Metropolis dynamics of an Ising chain with a three-spin coupling

Each site of an infinite chain has a spin + or −. A configuration's weight has a factor 2 for each triple of consecutive spins whose product is + and 1/2 for each + spin. Each site flips at the rate min(1, new weight/old weight). Bound the generator's gap Δ in equilibrium.

All bounds are rounded outwards (lower ones down, upper ones up). The percentage width comes from the printed bounds, as does the percentage after “at least”, which is rounded down.

Minus the generator is H = Σhᵢ, where hᵢ flips site i (the dot), and is a projector times the sum g of its two rates:
context | + → − | − → + | g
++·++ −−·−− | 1/4 | 1 | 5/4
++·+− ++·−− +−·−− −+·++ −−·++ −−·−+ | 1 | 1 | 2
++·−+ +−·++ +−·−+ −+·+− −+·−− −−·+− | 1 | 1/4 | 5/4
+−·+− −+·−+ | 1 | 1/16 | 17/16

Path coupling gives Δ ≥ κ if a one-site difference between two copies always heals faster, by κ, than it spreads. It spreads to a neighbour at the difference of that neighbour's two flip rates. The worst contexts, one for each net rate:
context | healing rate | spreading rates at offsets −2,−1,1,2 | net
+−+−·+−−− | 17/16 | 0, 15/16, 3/4, 3/4 | −11/8
++−−·−−+− | 5/4 | 3/4, 15/16, 15/16, 3/16 | −25/16
++++·++++ | 5/4 | 3/4, 3/4, 3/4, 3/4 | −7/4
++−−·−−−+ | 5/4 | 3/4, 15/16, 3/4, 3/4 | −31/16
++−−·−−++ | 5/4 | 3/4, 15/16, 15/16, 3/4 | −17/8
So it fails.

On 2 free sites (in parentheses) between fixed ones, the slowest blocks of H are
++(++,+−,−+,−−)++ (and 1 more with this spectrum): [[2,−1,−1,0], [−4,8,0,−4], [−4,0,8,−4], [0,−1,−1,2]]/4, eigenvalues 0, 1/2, 2, 5/2
++(++,+−,−+,−−)+− (and 3 more with this spectrum): [[20,−16,−4,0], [−16,32,0,−16], [−16,0,32,−16], [0,−4,−1,5]]/16, characteristic polynomial x(x − 2)(64x² − 228x + 125), eigenvalues 0, (57 − √1249)/32, 2, (57 + √1249)/32
++(++,+−,−+,−−)−+ (and 3 more with this spectrum): [[8,−4,−4,0], [−1,5,0,−4], [−4,0,8,−4], [0,−4,−1,5]]/4, eigenvalues 0, 5/4, 2, 13/4
+−(++,+−,−+,−−)−+: [[32,−16,−16,0], [−1,17,0,−16], [−1,0,17,−16], [0,−16,−16,32]]/16, eigenvalues 0, 17/16, 2, 49/16
−+(++,+−,−+,−−)+−: [[32,−16,−16,0], [−16,32,0,−16], [−16,0,32,−16], [0,−1,−1,2]]/16, characteristic polynomial x(x − 2)(8x² − 33x + 19), eigenvalues 0, (33 − √481)/16, 2, (33 + √481)/16

On 3 free sites, the slowest blocks of H are
++(+++,++−,+−+,+−−,−++,−+−,−−+,−−−)++ (and 1 more with this spectrum): [[3,−1,−1,0,−1,0,0,0], [−4,12,0,−4,0,−4,0,0], [−4,0,12,−4,0,0,−4,0], [0,−1,−1,6,0,0,0,−4], [−4,0,0,0,12,−4,−4,0], [0,−4,0,0,−4,12,0,−4], [0,0,−1,0,−1,0,6,−4], [0,0,0,−4,0,−1,−4,9]]/4, characteristic polynomial x(4x² − 18x + 17)(64x⁵ − 864x⁴ + 4348x³ − 9990x² + 10069x − 3240), eigenvalues 0, 0.583, (9 − √13)/4, 1.83, 2.87, …
+−(+++,++−,+−+,+−−,−++,−+−,−−+,−−−)−− (and 1 more with this spectrum): [[48,−16,−16,0,−16,0,0,0], [−16,48,0,−16,0,−16,0,0], [−4,0,36,−16,0,0,−16,0], [0,−4,−16,36,0,0,0,−16], [−4,0,0,0,36,−16,−16,0], [0,−1,0,0,−4,9,0,−4], [0,0,−4,0,−4,0,12,−4], [0,0,0,−16,0,−16,−16,48]]/16, eigenvalues 0, 0.535, 1.12, 1.89, 2.64, …

A short certificate, checked exactly, is M = 0.5{h₁,h₂} + 0.5{h₂,h₃} + {h₁,h₃} + ΣᵢΣ_P aᵢ(P) g(P) Pᵢ ≥ 0, where h = Σg(P) P, with one projector P for each context:
context | g | a₁, a₂, a₃ | g − Σa
++·++ | 5/4 | 0.2, 0.7, 0.1 | 0.25
++·+− | 2 | 0.3, 0.95, 0.5 | 0.25
++·−+ | 5/4 | 0.6, 0.45, −0.05 | 0.25
++·−− | 2 | 0.9, −0.2, 1.05 | 0.25
+−·++ | 5/4 | 0, 0.45, 0.55 | 0.25
+−·+− | 17/16 | −0.1, 0.45, 0.46 | 0.2525
+−·−+ | 5/4 | 0.6, −0.15, 0.55 | 0.25
+−·−− | 2 | 0.6, 0.67, 0.48 | 0.25
−+·++ | 2 | 0.5, 0.95, 0.3 | 0.25
−+·+− | 5/4 | 0.7, −0.4, 0.7 | 0.25
−+·−+ | 17/16 | 0.4, 0.4, 0.01 | 0.2525
−+·−− | 5/4 | 0.15, 0.4, 0.45 | 0.25
−−·++ | 2 | 1, −0.2, 0.95 | 0.25
−−·+− | 5/4 | 0.45, 0.4, 0.15 | 0.25
−−·−+ | 2 | 0.5, 0.65, 0.6 | 0.25
−−·−− | 5/4 | 0.29, 0.42, 0.29 | 0.25
The anticommutators have total weight 1 at each distance up to 2, as in H², and farther terms commute and have products ≥ 0. So the translates of M add up to at most H² − 0.25H, and Δ ≥ 0.25.

The transfer matrix on ++, +−, −+, −− is [[2,2,0,0], [0,0,1,4], [1,4,0,0], [0,0,2,2]]/2. From 4x⁴ − 8x³ − 9x + 9 = 0 its top eigenvalue is 2.247, with left vector (1, 2.665, 2.495, 4.273) and right (1, 1.247, 1.333, 1.068). Unrounded, these give P(+++) = 0.03643, P(++−) = 0.04544, P(+−+) = 0.06469, P(+−−) = 0.20747, P(−++) = 0.04544, P(−+−) = 0.22672, P(−−+) = 0.20747, P(−−−) = 0.16634.

Upper bounds. A test function Σₓe^(ikx)uₓ gives Δ ≤ f/S, its Dirichlet form over its variance, per site. Below, [w] is 1 where the string w occurs and 0 elsewhere. For u = [−−] at k = 2π/3, f sums probability × rate × |change|² over one direction of each move that contributes: ++(−→+)−+ 0.0192 × 1/4 × 1; ++(−→+)−− 0.0154 × 1 × 1; −+(−→+)−+ 0.0959 × 1/16 × 1; −+(−→+)−− 0.0769 × 1/4 × 1; +−(−→+)++ 0.0192 × 1/4 × 1; +−(−→+)+− 0.0959 × 1/16 × 1; +−(−→+)−+ 0.0512 × 1/4 × 1; +−(−→+)−− 0.0411 × 1 × 1; −−(−→+)++ 0.0154 × 1 × 1; −−(−→+)+− 0.0769 × 1/4 × 1; −−(−→+)− 0.0740 × 1 × 1. S is the Fourier sum of the covariances at all distances, and both come from unrounded values. The best few distinct bounds from each length of string, with k the best multiple of π/2 or π/3 for each u:
u | mean | covariance at distance 0, 1, … | k | S | f | Δ ≤
spin | −0.292 | 0.915, −0.174, −0.0969 | 2π/3 | 1.478 | 0.9993 | 0.677
[+−] | 0.272 | 0.198, −0.0741, −0.0202 | 2π/3 | 0.369 | 0.295 | 0.800
[−−] | 0.374 | 0.234, 0.0266, −0.0657 | 2π/3 | 0.331 | 0.219 | 0.662
[+−−] | 0.207 | 0.164, −0.0430, −0.0430 | 2π/3 | 0.3291 | 0.2945 | 0.895
[−+−] | 0.227 | 0.175, −0.0514, −0.00651 | 2π/3 | 0.30981 | 0.20757 | 0.670
[+−−+] | 0.115 | 0.102, −0.0133, −0.0133, 0.0273 | 2π/3 | 0.20518 | 0.16251 | 0.793
Optimizing u on 3, 4, 5, 7, 9 sites (4, 8, 16, 64, 256 parameters, 0.7 s) gives Δ ≤ 0.546, 0.531, 0.524, 0.5209, 0.5206 at k = 2π/3.

Lower bounds. Let εₘ be the least nonzero level of m consecutive terms with the worst fixed boundary. Terms more than 2 apart commute, so their products are ≥ 0, and ‖h‖ ≤ 2. Squaring the block and adding its translates, as Knabe did, then gives Δ ≥ (mεₘ − 2² × 2)/(m − 2), which no length below makes positive. More flexibly, a semidefinite program makes Σᵢⱼhᵢhⱼ/(m − |i − j|) − γΣhᵢ/m + Y⊗1 − 1⊗Y ≥ 0 on the block, where Y acts on the excited states of m − 1 terms, within each class of strings that they connect. Over all translates Y cancels and only distant products are missing, so H² ≥ γH and Δ ≥ γ.
m | largest matrix | εₘ ≥ | that boundary | unknowns in Y | γ | seconds
3 | 8 | 0.5354 | +−…−− | 96 | 0.407 | 0.09
4 | 16 | 0.5412 | −+…−− | 448 | 0.466 | 0.2
5 | 32 | 0.4918 | −−…−− | 1920 | 0.496 | 2
6 | 64 | 0.5135 | +−…−− | 7936 | 0.5120 | 80
7 | 128 | 0.5174 | −+…−− | – | not run | 0.09
8 | 256 | 0.4989 | −−…−− | – | not run | 0.4

What mattered at m = 5. Each version of that inequality is limited by a worst block state (uncertified), whose products at distance 0, 1, … add up to about the best γ, in units of its energy. With Y = 0 it has 18, 28, 8, 28, 18% of its energy on successive terms, whereas Y forces equal shares.
version | % of its energy in the leading contexts | products by distance | γ
Y = 0 | −−·−−: 39, −+·−−: 14, −−·+−: 14, +−·−−: 9, the rest: 24 | 1.394, −0.862, −0.347, 0.017, 0.002 | 0.204
no products beyond distance 2 | −−·−−: 38, +−·−−: 12, −−·−+: 12, +−·+−: 9, the rest: 29 | 1.427, −0.739, −0.255 | 0.432
full | −−·−−: 31.8, +−·−−: 14.5, −−·−+: 14.5, −+·−−: 7.2, the rest: 32.0 | 1.477, −0.679, −0.338, 0.024, 0.013 | 0.496

So 0.5120 ≤ Δ ≤ 0.5206, a width of 1.7% of the upper bound. The level ε₈ ≤ 0.4990, with 11, 17, 5, 17, 17, 5, 17, 11% of its energy on successive terms, lies at least 2.5% below Δ: the ends put it inside the bulk gap.